An electron in a nanocrystal of cubic symmetry with 32 facets

In nm, the crystal is cut out by x + y + z ≤ 11 and 2x + y ≤ 13, with their images under every permutation and sign change of x, y and z. Bound the lowest eigenvalue λ of the continuum −∇² with hard walls, and the confinement energy 38.1λ/m meV for an effective mass of m = 0.04 electron masses.

Bounds are rounded outwards (lower ones down, upper ones up). Gaps, percentages and energies in meV come from the printed bounds.

facet | copies | corners | area | distance from (0, 0, 0) | copies×area/distance
x + y + z = 11 | 8 | (5, 3, 3), (13/3, 13/3, 7/3), (3, 5, 3), (7/3, 13/3, 13/3), (3, 3, 5), (13/3, 7/3, 13/3) | 4√3 | 11√3/3 | 96/11
2x + y = 13 | 24 | (5, 3, −3), (13/3, 13/3, −7/3), (13/3, 13/3, 7/3), (5, 3, 3), (13/2, 0, 0) | 145√5/18 | 13√5/5 | 2900/39

The volume is 352/3 + 7540/9 = 8596/9, and a ball of that volume has a lower level (Faber–Krahn), so λ ≥ 0.2644. A trial state that is constant on scaled copies of the surface gives λ ≤ π²Σ(area/distance)/(3×volume) ≈ π²×83.086/(3×955.11), at most 0.2862.

The section at height z or −z has the area S = 338/3 − 2z² for 0 ≤ z ≤ 7/3, 80 + 28z − 8z² for 7/3 ≤ z ≤ 3, 161 − 26z + z² for 3 ≤ z ≤ 13/3, 226 − 28z − 2z² for 13/3 ≤ z ≤ 5 and 676 − 208z + 16z² for 5 ≤ z ≤ 13/2. By Faber–Krahn in the plane it costs at least V = (2.4048255…)²π/S, so the lowest level of −f″ + Vf is a lower bound. With each slab's least V, integrate −f″ + Vf = 0.243f downwards from f(13/2) = 0:

down to z | largest S | V ≥ | −f′/f
6.4 | 0.1600 | 113 | 13.5
6 | 4.000 | 4.54 | 2.75
5.6 | 12.96 | 1.40 | 1.56
5.2 | 27.04 | 0.671 | 1.07
4.8 | 45.52 | 0.399 | 0.797
4.4 | 64.08 | 0.283 | 0.617
4 | 73.00 | 0.248 | 0.496
3.6 | 80.36 | 0.226 | 0.408
3.2 | 88.04 | 0.206 | 0.338
2.8 | 95.68 | 0.189 | 0.279
2.4 | 101.1 | 0.179 | 0.228
2 | 104.7 | 0.173 | 0.183
1.6 | 107.55 | 0.168 | 0.142
1.2 | 109.8 | 0.165 | 0.105
0.8 | 111.4 | 0.163 | 0.070
0.4 | 112.3 | 0.161 | 0.036
0 | 112.7 | 0.161 | 0.0028

With no node and f still growing at the middle, λ ≥ 0.243. Among states even under x → −x, y → −y and z → −z, Liu's Crouzeix–Raviart bound (11562 faces) puts the first two levels above 0.256 and 0.789. Given the second, Lehmann–Goerisch turns each Ritz upper bound into a lower one, here with polynomials on 120 tetrahedra:

degree | functions | lower | upper | gap/upper | time
2 | 154 | 0.2669 | 0.2723 | 2.0% | 40 ms
3 | 522 | 0.26864 | 0.26899 | 0.13% | 90 ms
4 | 1244 | 0.268745 | 0.268826 | 0.030% | 0.2 s
6 | 4230 | 0.268775 | 0.268788 | 0.0048% | 1.2 s

With 0.268775 ≤ λ ≤ 0.268788, the energy is 256.008 to 256.021 meV, of which Faber–Krahn proves 98% and the slices 90%. The lowest level that is odd under x → −x lies in [0.54892, 0.54916], by the same method, so it is 266.82 to 267.07 meV higher.